Jaynes–Cummings–Hubbard model on the triangular lattice at filling 1

Each site of the infinite triangular lattice holds any number of photons a, and one two-level atom with lowering operator σ, so that n = a†a + σ†σ counts excitations. A site has 6 neighbours.
H = −Σ_⟨ij⟩ K_ij + Σ u_i, with K_ij = a_i†a_j + h.c. and u = −60σ†σ − 60(a†σ + σ†a).
Bound e, the lowest energy per site at mean density ⟨n⟩ = 1.

Bounds and percentage ranges are rounded outwards (lower ends down, upper ends up), and the tail's coefficients down. Gaps and other percentages come from the printed numbers.

Anderson's bound writes H as a sum of overlapping cluster Hamiltonians h, each at least its lowest level. A chemical potential handles the density: replacing u by v = u + 31n shifts e by 31. Each h conserves N = Σ n, so small N can be diagonalized (levels at or near the minimum are rounded down, to certified floors). For the tail of large N, h is bounded by a sum of one-site floors, since ±K_ij ≤ n_i + n_j, and a tangent to the lower polariton, −30 − √(900 + 3600n), gives u ≥ −3125/38 − (360/19)n.
A bond has h = −K₁₂ + (1/6)(v₁ + v₂). On |σ, σ⟩, |a, σ⟩, |a, a⟩, |aσ, 0⟩, |a², 0⟩ (symmetrized) it is [−29/3, −10√2, 0, 0, 0; −10√2, 1/3, −10√2, −1, 0; 0, −10√2, 31/3, 0, −2; 0, −1, 0, 1/3, −10√2; 0, 0, −2, −10√2, 31/3]. For N = 0…5 the lowest levels are 0, −11.2992, −22.08402, −21.9944, −21.4283, −20.4856. For whole n the floor is (115/114)n − 13.707 ≥ n − 13.707 on each end, so h ≥ N − 27.414, which is at least −21.414 from N = 6 on. So e ≥ −31 + 3 × (−22.08402) ≥ −97.2521.

For the star of bonds around a site, let h be 0.77u + 46.5n at the centre, plus the mean of 0.23u + 21.8n − 3K over its 6 neighbours. For N = 0…10 the lowest levels are 0, −28.2662, −28.3768, −28.48, −28.5758, −28.6641, −28.7448, −28.81789, −26.1691, −23.5011, −20.8127, and none is below −18.1018 from there to N = 22. For whole n the floor is 28.91n − 63.323 ≥ 2.4n − 63.323 on the centre and (686/285)n − 3.1525 ≥ 2.4n − 3.1525 on each of 6 tips, so h ≥ 2.4N − 82.238, which is at least −27.038 from N = 23 on. The stars add up to H with u replaced by u + 68.3n, so e ≥ −68.3 − 28.81789 ≥ −97.1179.

Trial states bound e from above. The best Gutzwiller product of one-site states that was found has n = 1. On-site energy −97.082 and hopping 0 give e ≤ −97.0820. Products of clusters of 2 sites, holding 1/6 of the bonds, give −97.0867. Those of 3 sites, holding 1/3 of the bonds, give −97.0916. Those of 4 sites, holding 5/12 of the bonds, give −97.0941. A pair gas starts from n = 1 everywhere, each site in its lowest state, with energy −97.08204. Exciting a bond to the normalized first-order correction to its two sites costs Δ = 74.33, with matrix element τ = 0.8378. Let ψ be the square root of a distribution that excites disjoint bonds with weight y² each, y = 0.011. As ψ ≥ 0 and no off-diagonal element of H is positive, other hops can be dropped, and a bond that is excited with probability w adds at most w(Δ − 2τ/y). The monomer–dimer recursion gives w ≥ 0.0001208. With 3 bonds per site that adds at most −0.02826, so e ≤ −97.1103.

In the table, a cluster's bonds first have equal weights within a class, each with its share of its ends. Then each u, n and bond gets its own weight. The chemical potential is optimized for every entry. Sectors up to the listed N are certified one by one, on symmetric states, which hold the lowest level by Perron–Frobenius. An asterisk means that the tail's floor is reached, so a higher N could do better. Gaps from the reweighted bounds to −97.1103 are relative to T = 0.0552, the size of the retained hopping energy in the pair gas.
clusters | sites | N ≤ | states in the largest sector | e ≥ (equal) | e ≥ (reweighted) | gap | seconds
bonds | 2 | 18 | 37 | −97.2521 | −97.2521 | 257% | 0.04
pairs of adjacent bonds | 3 | 10 | 211 | −97.2018 | −97.1763* | 120% | 0.3
triangles | 3 | 10 | 77 | −97.1727 | −97.1727 | 113% | 0.08
two triangles on one bond | 4 | 12 | 1319 | −97.1535* | −97.1455 | 64% | 0.5
stars | 7 | 21 | 56246 | −97.1326 | −97.1178* | 14% | 24

For the stars, leaving the weights of n or of u unoptimized gives −97.1247 or −97.1313. With all weights free, also making equivalent sites agree on every P(n) up to n = 4 gives −97.1138. Thus −97.1138 ≤ e ≤ −97.1103, and the Gutzwiller bound is too high by 51% to 58% of T.

With the hopping scaled by s, using reweighted two triangles on one bond (the Gutzwiller bound stays at −97.082):
s | e ≥
1/4 | −97.0859
1/2 | −97.0974
3/4 | −97.1170
5/4 | −97.1833
3/2 | −97.2310
2 | −97.3596 (limited by the tail)
As e is concave in s, the true hopping energy at s = 1 is at least (−97.231 + 97.1103)/0.5 = −0.2414 and at most (−97.1103 + 97.0859)/0.75 < −0.0325.